Delsarte–Yudin and Cohn–Woo three-point bounds for 36 particles on the sphere S³ with the long-range repulsion −√r

N = 36 classical particles lie on the unit sphere in ℝ⁴, and r is the chord between two. The energy E sums −√r over all 630 pairs, and E₀ is its minimum.

Bounds are rounded outwards (lower ones down, upper ones up). The percentages that pairs and triples leave or close come from the printed bounds, and shares of the slack are rounded so that they add up.

With t = x·y = 1 − r²/2, a pair has f(t) = −(2 − 2t)^(1/4). The zonal polynomials of S³ are P₁ = t, P₂ = (4t² − 1)/3, P₃ = 2t³ − t, P₄ = (16t⁴ − 12t² + 1)/5, P₅ = (16t⁵ − 16t³ + 3t)/3, P₆ = (64t⁶ − 80t⁴ + 24t² − 1)/7, P₇ = 16t⁷ − 24t⁵ + 10t³ − t, … By the addition theorem, each structure factor S_k = 1 + (1/18) Σ_pairs P_k(t) is a sum of squares. For h = Σ c_k P_k,
E = 648 c₀ − 18 h(1) + Σ_pairs (f − h) + 18 Σ_(k≥1) c_k S_k,
so E₀ ≥ 648 c₀ − 18 h(1) if h ≤ f and c₁, c₂, … ≥ 0.

Where should h touch f? The uniform moments are ⟨t^j⟩ = 0, 1/4, 0, 1/8, 0, 5/64, 0, … If S₁ to S_m vanished, a particle's 35 partners would have Σ t^j = 36⟨t^j⟩ − 1 = −1, 8, −1, 7/2, −1, 29/16, −1, … up to j = m. Rule m, the Gauss or Radau quadrature for these sums, puts w partners at each root t of a polynomial. As f's derivatives are nonnegative, its Hermite interpolant there is an h ≤ f. Each has c_k ≥ 0, and proves E₀ ≥ 18 Σ w f. The last column is the rule's own 1 + Σ w P_(m+1)(t), which no real configuration can make negative. All entries are calculated from the unrounded t and w.
m | polynomial | t (w) | f(t) | lower bound | S_(m+1)
1 | 35t + 1 | −1/35 (35) | −1.198 | −754.5 | −11
2 | (t + 1)(34t − 7) | −1 (6.8), 7/34 (28.2) | −1.414, −1.123 | −742.97 | −11
3 | 31t² + 3t − 7 | −0.526 (16.77), 0.429 (18.23) | −1.322, −1.034 | −738.19 | −5.1
4 | (t + 1)(42t² − 8t − 7) | −1 (2.3), −0.324 (18.51), 0.514 (14.19) | −1.414, −1.276, −0.9927 | −737.137 | −4.6
5 | 22t³ + 6t² − 9t − 1 | −0.742 (7.56), −0.107 (16.4), 0.575 (11.04) | −1.366, −1.220, −0.9599 | −736.710 | −1.4
6 | (t + 1)(64t³ + 6t² − 24t − 1) | −1 (0.77), −0.641 (8.85), −0.041 (15.08), 0.589 (10.31) | −1.414, −1.346, −1.201, −0.9524 | −736.6542 | 1.4
At m = 7, 24t⁴ + 40t³ − 3t² − 15t − 1 has a root outside (−1, 1). Rule 6 has S₈ = 5.8, S₉ = −1.1, S₁₀ = −0.60, S₁₁ = 0.66, S₁₂ = 1.6. Imposing S_k ≥ 0 up to k = 22 gives −736.6448.

For an explicit h of degree 6, round the nodes to −1, −0.6, −0.6, 0, 0, 0.6, 0.6 (doubled where h is tangent). Calculated unrounded and shown to 7 decimals, f's divided differences are
order 0: −1.4142136, −1.3374806, −1.3374806, −1.1892071, −1.1892071, −0.9457416, −0.9457416
order 1: 0.1918324, 0.2089813, 0.2471225, 0.2973018, 0.4057758, 0.5910885
order 2: 0.0428724, 0.0635686, 0.0836321, 0.1807901, 0.3088544
order 3: 0.0206962, 0.0334393, 0.080965, 0.2134405
order 4: 0.0127431, 0.0396047, 0.1103963
order 5: 0.0167885, 0.058993
order 6: 0.0263778
h = −1.4142136 + 0.1918324(t + 1) + 0.0428724(t + 1)(t + 0.6) + 0.0206962(t + 1)(t + 0.6)² + 0.0127431(t + 1)(t + 0.6)²t + 0.0167885(t + 1)(t + 0.6)²t² + 0.0263778(t + 1)(t + 0.6)²t²(t − 0.6)
= −1.1892071 + 0.2973018t + 0.1086295t² + 0.0597275t³ + 0.0560085t⁴ + 0.058993t⁵ + 0.0263778t⁶
= −1.1529879 + 0.3456008 P₁ + 0.124105 P₂ + 0.0593602 P₃ + 0.0278065 P₄ + 0.0110612 P₅ + 0.0028851 P₆.
Here f − h = (t + 1)(t + 0.6)²t²(t − 0.6)² f⁽⁷⁾(ξ)/5040 ≥ 0, h(1) = −0.5821691 and E₀ ≥ −736.658.

Could real particles follow rule 6? Call its shells A, B, C, D. The polynomials ℓ_a = Σ ℓ_ak P_k that are 1 on shell a and 0 on the others are −0.0143 − 0.2286 P₁ − 0.1286 P₂ − 0.9143 P₃, 0.3357 − 0.2701 P₁ + 1.2834 P₂ + 1.8892 P₃, 0.3152 − 0.4839 P₁ − 2.1804 P₂ − 1.3813 P₃, 0.3634 + 0.9826 P₁ + 1.0256 P₂ + 0.4064 P₃. Sums of their products would be uniform averages, so a pair in shell c, at t, would carry 36 Σ ℓ_ak ℓ_bk P_k(t)/n_k − ℓ_a(1)δ_bc − ℓ_b(1)δ_ac triangles with the other sides a and b, where n_k = 1, 4, 9, 16 counts harmonics. The table uses the unrounded t and ℓ, and takes each triangle on one of its sides.
ab on c | Gram determinant | count
AA on A | −4 | 0.294
AB on A | −2.692 | −0.74
AC on A | −1.085 | 0.853
AD on A | −0.169 | −0.635
BB on A | −1.643 | 1.958
BC on A | −0.466 | −2.689
BD on A | −0.003 | 10.318
CC on A | −0.007 | 16.192
CD on A | −0.299 | 0.721
DD on A | −1.385 | −0.099
BB on B | −0.758 | −0.51
BC on B | 0.143 | 3.715
BD on B | 0.316 | 4.47
CC on B | 0.584 | 6.792
CD on B | 0.272 | 4.805
DD on B | −0.547 | 0.13
CC on C | 0.995 | 4.832
CD on C | 0.652 | 4.432
DD on C | 0.277 | 3.018
DD on D | 0.369 | 4.786
The count is negative for AB on A, AD on A, BC on A, DD on A and BB on B. The count is positive, although a negative determinant forbids the triangle, for AA on A, AC on A, BB on A, BD on A, CC on A, CD on A and DD on B.

For three distinct particles x, y, z let u = x·y, v = x·z, p = y·z − uv and q = (1 − u²)(1 − v²). The zonal polynomials of the azimuths about x become Q₀ = 1, Q₁ = p, Q₂ = (3p² − q)/2, Q₃ = (5p³ − 3pq)/2, Q₄ = (35p⁴ − 30p²q + 3q²)/8, Q₅ = (63p⁵ − 70p³q + 15pq²)/8, … Averaged over triples, M_k[i, j] = 34⟨u^i v^j Q_k⟩ + ⟨u^(i+j) (1 − u²)^k⟩ is positive semidefinite, by the same addition theorem, and the Gram determinant requires q ≥ p². A semidefinite program adds this up to total degree D, and interval arithmetic verifies its bound.
D | moments | nearest shells t (w) with w > 0.06, uncertified | lower bound | seconds
12 | 101 | …, −0.67 (7.1), −0.42 (0.4), −0.26 (5.2), 0.02 (11.4), 0.59 (10) | −736.6447 | 2.1
14 | 146 | …, −0.29 (4.4), −0.01 (11), 0.17 (1.4), 0.59 (8.9), 0.63 (1.1) | −736.6397 | 3.2
16 | 203 | …, −0.21 (6.3), 0.05 (9.4), 0.37 (0.5), 0.59 (9.4), 0.67 (0.3) | −736.6328 | 8.1

The best of 1000 numerical descents has, numerically, 9 kinds of site, with t from −0.984 to 0.682. Its verified energy gives −736.6328 ≤ E₀ ≤ −736.6020. Random positions average −724.89, so the correlation energy (the amount that the upper bound saves) is 11.71. Pairs alone leave 0.37% of the correlation energy. Triples close 0.2% of that at D = 12, 11.9% at D = 14 and 28.0% at D = 16, leaving 0.26%.

At D = 16 the gain over pairs (uncertified) falls to 21% without M₁, 46% without M₂, 36% without M₃, 92% without M₄ and 93% without M₅. It stays above 95% without any one of q ≥ p² and M₀. These tests don't cover the other constraints. S₁ to S₁₀ are 0, 0.00012, 0, 0.00020, 0, 0.055, 2.2, 3.4, 0.65, 0 in the relaxed optimum (where 0 means under 10⁻⁴) and 1.4×10⁻⁹, 0.00018, 0.00065, 0.0072, 0.028, 0.085, 2.6, 2.6, 0.52, 0.41 in the trial. On the trial, the certificate's slack comes from penalized triangles (44%), M₃ (11%), M₄ (10%), M₂ (9%), the S_k (7%), M₅ (6%), M₁ (6%) and smaller terms (7%). No pair's slack can exceed the gap, so interval bounds on it show that a ground state has every r ≥ 0.27.